8 particles with the Coulomb repulsion 1/r in a periodic 2D cell

8 identical classical particles lie in a periodic cell of area 8, which is a 1 : 3 rectangle. They and their images interact by v(r) = 1/r, in a uniform neutralizing background. Enclose e₀, the least value of the energy per particle e.

Bounds, including those on the frustration, are rounded outwards (lower ones down, upper ones up). Gaps come from the printed bounds.

The edges are 1.633, 4.899, and the wave exp(2πik·x) with indices (n₁ n₂) has k² = q/24, where q = 9n₁² + n₂². Take Ewald's split v = s + w with s = erfc(√π r)/r, and let a hat denote the Fourier transform. Then e = b + ½ Σ s(r) + ½ Σ m ŵ(k). The first sum is over a particle's partners and images, averaged over particles, and the second over k ≠ 0, with m = |Σ exp(2πik·x)|²/64. The constant is b = [−ŝ(0) − w(0)]/2 = −2. Both sums are nonnegative, and a particle's own images give 2.60×10⁻⁵, so e₀ ≥ −2.0000.

A Bravais lattice fits if its reciprocal basis has integer indices with determinant ±8. The best found are:
basis | q | first three r (partners) | ½ Σ s | ½ Σ m ŵ | e, at most
(1 4) (1 −4) | 25, 25 | 1.021 (4), 1.225 (2), 1.633 (2) | 0.022385743 | 0.022385743 | −1.95522851
(1 3) (1 −5) | 18, 34 | 0.866 (2), 1.19 (2), 1.291 (2) | 0.03795 | 0.03795 | −1.9241
(0 4) (2 2) | 16, 40 | 0.816 (2), 1.291 (4), 1.633 (2) | 0.0518 | 0.0518 | −1.8964
(0 4) (2 1) | 16, 37 | 0.816 (2), 1.242 (2), 1.369 (2) | 0.05184 | 0.05184 | −1.8963
None of 304 numerical descents beats the first.

Following Delsarte and Yudin, move a function g(x) = Σ g_k cos(2πk·x)/8 from the first sum to the second. Both stay nonnegative if g lies below s summed over images and g_k ≥ −ŵ(k), and the bound rises by [g₀ − g(0)]/2. Linear programs find g, and Taylor bounds on boxes prove the inequality. Gaps are relative to the 0.0448 between b and the upper bound. Unused waves have g_k = 0, so their ½ Σ m ŵ is dropped, which is listed for the best trial on the same scale. The relaxed (dual) optimum can give an unused wave an impossible m ≤ −0.002, and the first with k² < 5.5 is named.
q up to | waves | lower bound | gap | dropped | violated | seconds
4 | 4 | −1.9944 | 87% | 50% | m(0 3) = −0.67 | 0.1
16 | 18 | −1.9777 | 50% | 50% | – | 0.1
25 | 28 | −1.95731 | 4.6% | 4.0% | m(2 2) = −0.0064 | 0.1
52 | 58 | −1.9552555 | 0.060% | under 0.1% | – | 0.1 (second of two passes)
73 | 76 | −1.95522938 | 0.0019% | under 0.1% | – | 0.06 (second of two passes)
So −1.95522938 ≤ e₀ ≤ −1.95522851. The smallest gaps also reflect the solver's tolerance, which tightens from row to row.

Some waves of the best certificate, with m averaged over those related by symmetry (uncertified; 0 means zero within the solvers' tolerance):
indices | number | q | k | ŵ | ŵ + g_k | m, relaxed | m, trial
(0 1) | 2 | 1 | 0.204 | 2.98 | 2.94 | 0 | 0
(0 2) | 2 | 4 | 0.408 | 0.750 | 0.702 | 0 | 0
(0 3) | 2 | 9 | 0.612 | 0.204 | 0.156 | 0 | 0
(1 0) | 2 | 9 | 0.612 | 0.204 | 0.129 | 0 | 0
(1 1) | 4 | 10 | 0.645 | 0.164 | 0.0944 | 0 | 0
(1 2) | 4 | 13 | 0.736 | 0.0884 | 0.0319 | 0 | 0
(0 4) | 2 | 16 | 0.816 | 0.0498 | 0.0208 | 0 | 0
(1 3) | 4 | 18 | 0.866 | 0.0346 | 2.8×10⁻⁵ | 0 | 0
(0 5) | 2 | 25 | 1.021 | 0.0103 | 0.00037 | 0 | 0
(1 4) | 4 | 25 | 1.021 | 0.0103 | 0 | 1 | 1
(1 5) | 4 | 34 | 1.190 | 0.00239 | 1.6×10⁻⁵ | 0 | 0
(0 6) | 2 | 36 | 1.225 | 0.00175 | 0.00058 | 0 | 0
(2 0) | 2 | 36 | 1.225 | 0.00175 | 0 | 1 | 1
(2 1) | 4 | 37 | 1.242 | 0.00149 | 4.0×10⁻⁵ | 0 | 0
(2 2) | 4 | 40 | 1.291 | 0.000939 | 0.0029 | 0 | 0

The infinite triangular crystal has e = −1.96051579. This cell provably frustrates it, by between 0.00528 and 0.00529 per particle.